Bottom of the lowest band, from local energies, in a hexagonal lattice with space group P6₃mc

A particle in the infinite continuum has H = −∇² + V, where

V = 0.3 C₁ + 0.2 C₂
C₁ = [sin x − sin y − sin(x − y)] sin z
C₂ = [sin 2x − sin 2y − sin(2x − 2y)] cos z

The coordinates are the phases bᵢ·r of the cell's reciprocal basis, so ∇² = ∂x² + ∂x∂y + ∂y² + 1.5∂z², with energies in units of ħ²b₁²/2m. Reciprocal vectors G = (h, j, l) have integer entries, and |G|² = h² + hj + j² + 1.5l². Bound the least energy E₀, which is measured from V's mean.

Bounds are rounded outwards (lower ones down, upper ones up). Percentages come from the printed numbers.

Term by term V ≥ −(0.3×3 + 0.2×3) = −1.5, and subdividing the cell proves V ≥ v = −0.937. To improve on E₀ ≥ −0.937, write H = (∇ + ∇S)†·(∇ + ∇S) + ε, with S real and periodic. Here ε = V + ∇²S − |∇S|² is the local energy of exp(−S). The first term is nonnegative and annihilates exp(−S), so min ε ≤ E₀ ≤ max ε (Barta).

Build S from C₁ and C₂. Each symmetrized wave C below has −∇²C = tC, so its coefficient in ∇Cᵢ·∇Cⱼ is that in CᵢCⱼ times (tᵢ + tⱼ − t)/2.

wave | t | size at most
C₁ | 2.5 | 3
C₂ | 5.5 | 3
C₃ = cos x + cos y + cos(x − y) | 1 | 3
C₄ = cos(2x − y) + cos(x − 2y) + cos(x + y) | 3 | 3
C₅ = cos 2x + cos 2y + cos(2x − 2y) | 4 | 3
C₆ = cos 2z | 6 | 1
C₇ = [cos x + cos y + cos(x − y)] cos 2z | 7 | 3
C₈ = [cos x + cos y + cos(x − y)] sin 2z | 7 | 3
C₉ = [cos(2x − y) + cos(x − 2y) + cos(x + y)] cos 2z | 9 | 3
C₁₀ = [cos(2x − y) + cos(x − 2y) + cos(x + y)] sin 2z | 9 | 3
C₁₁ = [cos 2x + cos 2y + cos(2x − 2y)] cos 2z | 10 | 3
C₁₂ = cos(4x − 2y) + cos(2x − 4y) + cos(2x + 2y) | 12 | 3
C₁₃ = [cos(3x − 2y) + cos(3x − y) + cos(2x − 3y) + cos(2x + y) + cos(x − 3y) + cos(x + 2y)] sin 2z | 13 | 6
C₁₄ = [cos 3x + cos 3y + cos(3x − 3y)] sin 2z | 15 | 3
C₁₅ = cos 4x + cos 4y + cos(4x − 4y) | 16 | 3
C₁₆ = [cos(4x − 2y) + cos(2x − 4y) + cos(2x + 2y)] cos 2z | 18 | 3
C₁₇ = [cos 4x + cos 4y + cos(4x − 4y)] cos 2z | 22 | 3

C₁² = 3/4 − (1/2) C₃ + (1/2) C₄ − (1/4) C₅ − (3/4) C₆ + (1/2) C₇ − (1/2) C₉ + (1/4) C₁₁, so |∇C₁|² = 15/8 − C₃ + (1/2) C₄ − (1/8) C₅ + (3/8) C₆ − (1/2) C₇ + C₉ − (5/8) C₁₁
C₁C₂ = (1/4) C₈ − (1/2) C₁₀ + (1/4) C₁₃ − (1/4) C₁₄, so ∇C₁·∇C₂ = (1/8) C₈ + (1/4) C₁₀ − (5/8) C₁₃ + (7/8) C₁₄
C₂² = 3/4 − (1/2) C₅ + (3/4) C₆ − (1/2) C₁₁ + (1/2) C₁₂ − (1/4) C₁₅ + (1/2) C₁₆ − (1/4) C₁₇, so |∇C₂|² = 33/8 − (7/4) C₅ + (15/8) C₆ − (1/4) C₁₁ − (1/4) C₁₂ + (5/8) C₁₅ − (7/4) C₁₆ + (11/8) C₁₇

For S = s₁C₁ + s₂C₂, ε has mean −1.875 s₁² − 4.125 s₂², and its terms include C₁ times 0.3 − 2.5 s₁ and C₂ times 0.2 − 5.5 s₂.

The coefficients 0.12 and 2/55 would make ∇²S cancel V. Tuned for a term-by-term estimate, S = 0.12 C₁ + 0.036 C₂ gives
ε = −0.032346 + 0.002 C₂ + 0.0144 C₃ − 0.0072 C₄ + 0.004068 C₅ − 0.00783 C₆ + 0.0072 C₇ − 0.00108 C₈ − 0.0144 C₉ − 0.00216 C₁₀ + 0.009324 C₁₁ + 0.000324 C₁₂ + 0.0054 C₁₃ − 0.00756 C₁₄ − 0.00081 C₁₅ + 0.002268 C₁₆ − 0.001782 C₁₇.
The waves add up to at most 0.26396 in size, so E₀ ≥ −0.2964.

Tuned for the true minimum, S = 0.11 C₁ + 0.035 C₂ gives
ε = −0.027740625 + 0.025 C₁ + 0.0075 C₂ + 0.0121 C₃ − 0.00605 C₄ + 0.00365625 C₅ − 0.006834375 C₆ + 0.00605 C₇ − 0.0009625 C₈ − 0.0121 C₉ − 0.001925 C₁₀ + 0.00786875 C₁₁ + 0.00030625 C₁₂ + 0.0048125 C₁₃ − 0.0067375 C₁₄ − 0.000765625 C₁₅ + 0.00214375 C₁₆ − 0.001684375 C₁₇.
Subdivision proves −0.1446 ≤ ε ≤ 0.068 everywhere.

Since min ε is concave in S, it can be maximized numerically, and then proved by subdivision. The listed waves join S in order of their terms' sizes in the last ε above. The shortfall is measured from the upper end of −0.03293 ≤ E₀ ≤ −0.03292, which Ritz's method and a Schur complement give in 617 fully symmetric functions (the ground state is positive, so it has that symmetry).

waves in S | rounded coefficients of C₁, C₂ | E₀ ≥ | relative shortfall | time
C₁ and C₂ | 0.11, 0.035 | −0.1433 | 335% | 72 ms
+ C₃, C₉ | 0.11, 0.035 | −0.0933 | 183% | 0.1 s
+ C₁₁, C₁₃, C₁₄ | 0.12, 0.037 | −0.0632 | 92% | 0.8 s
+ C₄, C₅, C₆, C₇, C₁₆ | 0.12, 0.036 | −0.0438 | 33% | 5.8 s
+ C₈, C₁₀, C₁₂, C₁₅, C₁₇ | 0.12, 0.036 | −0.0389 | 18% | 0.96 s
+ 17 more from the previous row's ε | 0.12, 0.036 | −0.0358 | 8.7% | 1.6 s

The dual of the first row minimizes the energy over densities subject only to the uncertainty relation ⟨−∇²⟩ ≥ (25/16) ⟨C₁⟩²/⟨15/8 − C₃ + (1/2) C₄ − (1/8) C₅ + (3/8) C₆ − (1/2) C₇ + C₉ − (5/8) C₁₁⟩ and those for other mixtures of C₁ and C₂. These means are uncertified:

mean of | relaxed density | ground state
C₁ | −0.79 | −0.19
C₂ | −0.13 | −0.05
−∇² | 0.12 | 0.034

Second-order perturbation theory gives −0.3²×(3/4)/2.5 − 0.2²×(3/4)/5.5 ≈ −0.032455, which is provably too high, by about 1.4% of |E₀|.